Weighted Anderson clusters for the spin-3/2 Heisenberg bond-alternating chain with biquadratic and bicubic exchange

Each cell n ∈ ℤ has spins aₙ and bₙ of length 3/2 (ħ = 1), and

H = Σₙ [aₙ·bₙ + 0.5 bₙ·aₙ₊₁ + 0.1 [(aₙ·bₙ)² + (aₙ·bₙ)³] + 0.05 (bₙ·aₙ₊₁)²].

Bound the ground-state energy per cell, e, by sharing each coupling among its copies in a finite cluster, equally and then optimally.

Gaps come from the printed, rounded bounds.

If the translates of K add up to H, then e is at least K's lowest level. All bounds are verified and rounded outwards. On the consecutive sites a₁, b₁, a₂, equal shares give

K = a₁·b₁ + (1/2) b₁·a₂ + (1/10) [(a₁·b₁)² + (a₁·b₁)³] + (1/20) (b₁·a₂)².

The sectors of K begin at −4.609 for total spin ½ (2 multiplets), −7.668 for 3/2 (4), −3.787 for 5/2 (3), 0.068 for 7/2 (2) and 675/128 ≈ 5.273 for 9/2 (1). So e ≥ −7.668.

On the consecutive sites a₁, b₁, a₂, b₂, a₃ (written a₁…a₃), equal shares give

K = (1/2) (a₁·b₁ + a₂·b₂) + (1/4) (b₁·a₂ + b₂·a₃) + (1/20) [(a₁·b₁)² + (a₂·b₂)² + (a₁·b₁)³ + (a₂·b₂)³] + (1/40) [(b₁·a₂)² + (b₂·a₃)²].

The lowest sectors of K begin at −6.298 for total spin ½ (20 multiplets), −7.606 for 3/2 (34), −5.988 for 5/2 (36) and −4.255 for 7/2 (30). So e ≥ −7.606.

The lowest multiplet has ⟨a₁·b₁⟩ = −3.72 and ⟨a₂·b₂⟩ = −3.65; ⟨b₁·a₂⟩ = −0.67 and ⟨b₂·a₃⟩ = −1.19; ⟨(a₁·b₁)²⟩ = 13.90 and ⟨(a₂·b₂)²⟩ = 13.44; ⟨(b₁·a₂)²⟩ = 5.04 and ⟨(b₂·a₃)²⟩ = 5.48; ⟨(a₁·b₁)³⟩ = −51.92 and ⟨(a₂·b₂)³⟩ = −49.71. To first order, moving part of a positive coupling to a copy with a higher mean raises the level, though the joint optimum need not follow this for every copy. Optimizing and rounding gives

K = −0.06 a₁·b₁ + 1.06 a₂·b₂ + 0.28 b₁·a₂ + 0.22 b₂·a₃ − 0.06 (a₁·b₁)² + 0.16 (a₂·b₂)² + 0.02 (b₁·a₂)² + 0.03 (b₂·a₃)² + 0.1 (a₂·b₂)³.

The lowest sectors of K begin at −7.277 for total spin ½, −7.5622 for 3/2, −7.442 for 5/2 and −7.374 for 7/2. So e ≥ −7.563. This cluster's −7.559 in the table below uses the shares before rounding.

Matrix-product states of bond dimension χ give e ≤ −6.039 (χ = 2), −7.5326 (χ = 4), −7.5335 (χ = 8) and −7.5342 (χ = 16 to 48). For 6 of the 10 clusters tried, picked by their results, the table has the lower bound with equal shares, that level's total spin, and the bound with optimized shares. A gap is the distance to −7.5342 as a fraction of that bound's depth below the infinite-temperature energy of 0.46875.

cluster | spins | states | equal shares | total spin | gap | optimized | gap | time
a₁b₁a₂ | 3 | 64 | −7.668 | 3/2 | 1.7% | −7.668 | 1.7% | 0.01 s
a₁…b₂ | 4 | 256 | −7.668 | 0 | 1.7% | −7.668 | 1.7% | 0.02 s
a₁…a₃ | 5 | 1024 | −7.606 | 3/2 | 0.90% | −7.559 | 0.31% | 0.09 s
a₁…b₃ | 6 | 4096 | −7.606 | 0 | 0.90% | −7.559 | 0.31% | 0.3 s
b₁…a₄ | 6 | 4096 | −7.577 | 0 | 0.53% | −7.558 | 0.30% | 0.3 s
a₁…a₄ | 7 | 16384 | −7.583 | 3/2 | 0.61% | −7.5394 | 0.065% | 0.6 s

So −7.5394 ≤ e ≤ −7.5342. The lower bound comes from the row a₁…a₄, by a separate certificate that is not printed.

On a₁…a₄, the rounded shares below, listed from left to right, prove e ≥ −7.5397. This cluster's −7.5394 in the table above uses the shares before rounding. At the optimum, some state of the lowest level gives all copies of a term one mean. The means are uncertified.

term | copies' means at equal shares | new shares | common mean at the optimum | trial state
aₙ·bₙ | −3.73, −3.70, −3.65 | −0.01, 0.63, 0.38 | −3.703 | −3.707
bₙ·aₙ₊₁ | −0.63, −0.68, −1.20 | 0.13, 0.25, 0.12 | −0.681 | −0.639
(aₙ·bₙ)² | 13.92, 13.76, 13.44 | −0.02, 0.13, −0.01 | 13.758 | 13.784
(bₙ·aₙ₊₁)² | 5.01, 5.05, 5.49 | 0.01, 0.03, 0.01 | 5.051 | 5.017
(aₙ·bₙ)³ | −52.04, −51.25, −49.67 | 0, 0.06, 0.04 | −51.241 | −51.373

Periodic rings have the uncertified energies per cell −7.6678 for 2 cells (below [−7.5394, −7.5342]), −7.5579 for 3 (below) and −7.539337 for 4 (inside).

With coupling J on (aₙ·bₙ)³, the cluster a₁…a₃ has these rounded best shares. The upper bounds use χ ≤ 16.

J | equal-share bound | shares of aₙ·bₙ | bₙ·aₙ₊₁ | (aₙ·bₙ)² | (bₙ·aₙ₊₁)² | (aₙ·bₙ)³ | e ≥ | e ≤
0.05 | −5.131 | 0.17, 0.83 | 0.3, 0.2 | 0, 0.1 | 0.03, 0.02 | 0.01, 0.04 | −5.081 | −5.020
0.15 | −10.175 | −0.14, 1.14 | 0.26, 0.24 | −0.02, 0.12 | 0.02, 0.03 | 0.02, 0.13 | −10.137 | −10.123
0.2 | −12.776 | 0.9, 0.1 | 0.25, 0.25 | 0.55, −0.45 | 0.05, 0 | 0.1, 0.1 | −12.7453 | −12.7359
0.3 | −18.011 | −0.25, 1.25 | 0.25, 0.25 | 0.1, 0 | 0.025, 0.025 | 0.05, 0.25 | −17.9872 | −17.9837